Sturmian bounds for He₂H₆⁹⁺ as a piece of the face-centred cubic lattice

Nuclei 1–8, of charges 1, 2, 1, 2, 1, 1, 1, 1, are fixed at (0,0,0), (0,1,1), (0,1,3), (1,0,1), (1,0,3), (1,1,2), (1,2,3) and (2,1,3), in units of 1.2/√2. An electron in ℝ³, at distances r₁, …, r₈ from them, has H = −½Δ − 1/r₁ − 2/r₂ − 1/r₃ − 2/r₄ − 1/r₅ − 1/r₆ − 1/r₇ − 1/r₈ in atomic units. We enclose its ground energy E.

Bounds are rounded outwards (lower ones down, upper ones up), and the ratios Mv/v up for E's lower bound and down for its upper one. Gaps and percentages of −E come from the printed bounds.

The point group Cs makes the sites within {2,4}, {3,5} and {7,8} equivalent. The table gives the distances Rᵢⱼ, the potential of the other charges Zⱼ, and ⟨H⟩ (rounded up) in each nucleus's own 1s orbital. Distances, overlaps and matrices are shown rounded, but used unrounded.
site | to 1 | to 2 | to 3 | to 4 | to 5 | to 6 | to 7 | to 8 | Σ Zⱼ/Rᵢⱼ | 1s energy
1 | 0 | 1.2 | 2.68 | 1.2 | 2.68 | 2.08 | 3.17 | 3.17 | 5.19 | −4.98
2 | 1.2 | 0 | 1.70 | 1.2 | 2.08 | 1.2 | 2.08 | 2.4 | 5.30 | −7.20
3 | 2.68 | 1.70 | 0 | 2.08 | 1.2 | 1.2 | 1.2 | 1.70 | 5.60 | −5.39
6 | 2.08 | 1.2 | 1.2 | 1.2 | 1.2 | 0 | 1.2 | 1.2 | 7.15 | −6.29
7 | 3.17 | 2.08 | 1.2 | 2.4 | 1.70 | 1.2 | 0 | 1.2 | 5.20 | −5.07
Site 2 gives E ≤ −7.20, and merging all 10 units of charge gives E ≥ −50.

In the inner product of −½Δ + k²/2, k/rᵢ = Σₙ Pᵢₙ/n, where Pᵢₙ projects on the n² Sturmians of shell n about site i (hydrogen orbitals, all with exponent k). So H ≥ −k²/2 exactly when K = Σ ZᵢPᵢₙ/n is at most k (Birman–Schwinger). Past shell N, replacing 1/n by 1/(N+1) raises K and gives a lower bound on E, while replacing it by 0 gives an upper bound. As Σₙ Pᵢₙ = 1, either leaves a finite matrix.

For N = 1, K ≤ 5 + ½Σ ZᵢPᵢ₁, and that sum's nonzero eigenvalues are those of Mᵢⱼ = S(Rᵢⱼ)Zⱼ, with the overlap S(R) = (1+kR)e^(−kR). For a positive v, the top one lies between the least and greatest (Mv)ᵢ/vᵢ (Collatz–Wielandt). At k = 6.1, S(1.2) = 0.0055 and the rest are under 0.0005. With v = 1 the greatest ratio is 2.023. So K ≤ 5 + 2.023/2 ≤ 6.1, and E ≥ −18.605.
For the upper bound, K ≥ Σ ZᵢPᵢ₁. At k = 2.55, S(1.2) = 0.190, S(1.70) = 0.070, S(2.08) = 0.031, S(2.4) = 0.016, S(2.68) = 0.0084 and S(3.17) = 0.0028. Here are M, with its columns summed over equivalent sites, and a v:
M | 1 | 2,4 | 3,5 | 6 | 7,8 | v | Mv/v
1 | 1 | 0.761 | 0.017 | 0.031 | 0.006 | 2 | 2.943
2 | 0.190 | 2.381 | 0.102 | 0.190 | 0.047 | 5 | 2.553
3 | 0.008 | 0.204 | 1.190 | 0.190 | 0.261 | 1 | 2.605
6 | 0.031 | 0.761 | 0.381 | 1 | 0.381 | 2 | 3.125
7 | 0.003 | 0.094 | 0.261 | 0.190 | 1.190 | 0 | –
So K reaches 2.553 ≥ 2.55, and E ≤ −3.25125.

More shells, with k tuned, give these bounds in interval arithmetic. Only functions invariant under Cs are needed, as the ground state is positive.
N | functions | tail 10/(N+1) | lower | upper | gap/(−E) | time
1 | 5 | 5 | −18.1 | −3.3 | 186% | 40 ms
2 | 23 | 10/3 | −11.2 | −4.9 | 79% | 20 ms
3 | 62 | 5/2 | −8.96 | −6.31 | 33% | 20 ms
4 | 130 | 2 | −8.33 | −7.21 | 14% | 40 ms
6 | 385 | 10/7 | −8.07 | −7.84 | 2.9% | 0.1 s
8 | 852 | 10/9 | −8.024 | −7.942 | 1.0% | 0.5 s
10 | 1595 | 10/11 | −8.010 | −7.966 | 0.55% | 2.1 s
From N = 6 to 10 the gap falls like N^−3.2. The upper bound passes site 2's −7.20 by N = 4. An uncertified Ritz calculation in 398 Gaussians gives −7.993.

A cut only misprices the weight beyond it. Here, uncertified, are the N = 10 trial state's weights ⟨Pᵢₙ⟩ in percent, the Gaussians' ⟨1/rᵢ⟩ = −∂E/∂Zᵢ, and the same derivative of the N = 2 lower bound.
site | n=1 | 2 | 3 | 4 | 5 | 6 | 7 | n>7 | ⟨1/rᵢ⟩ | at N=2
1 | 2.5 | 13.5 | 32.6 | 31.9 | 12.2 | 3.2 | 1.6 | 2.5 | 0.780 | 1.51
2 | 29.5 | 30.8 | 25.3 | 10.5 | 1.7 | 0.8 | 0.4 | 1.0 | 1.42 | 2.98
3 | 1.3 | 6.8 | 19.5 | 30.4 | 24.6 | 9.5 | 2.7 | 5.2 | 0.643 | 1.48
6 | 15.4 | 30.6 | 32.6 | 15.2 | 2.6 | 1.2 | 0.6 | 1.8 | 1.14 | 1.52
7 | 0.5 | 3.0 | 10.7 | 22.0 | 27.1 | 20.0 | 8.0 | 8.7 | 0.535 | 1.47
So ⟨−½Δ⟩ ≈ −7.993 + 0.780 + 4×1.42 + 2×0.643 + 1.14 + 2×0.535 ≈ 2.0. Cutting only some sites from 8 shells to 2 drops the lower bound from −8.024 to −8.794 for {7,8} (9.7% of −E), −8.622 for {3,5} (7.5%), −8.259 for {2,4} (3.0%), −8.188 for {1} (2.1%) and −8.106 for {6} (1.0%).

Changing the charge of {1}, at N = 8:
charge | E
0.25 | [−7.464, −7.395]
0.5 | [−7.645, −7.571]
0.75 | [−7.831, −7.753]
1 | [−8.024, −7.942]
1.25 | [−8.224, −8.138]
1.5 | [−8.434, −8.343]
E is concave in it, with slope −⟨1/r₁⟩. So the chords from 1 to 0.25 and 1.5 prove 0.63 ≤ ⟨1/r₁⟩ ≤ 0.984.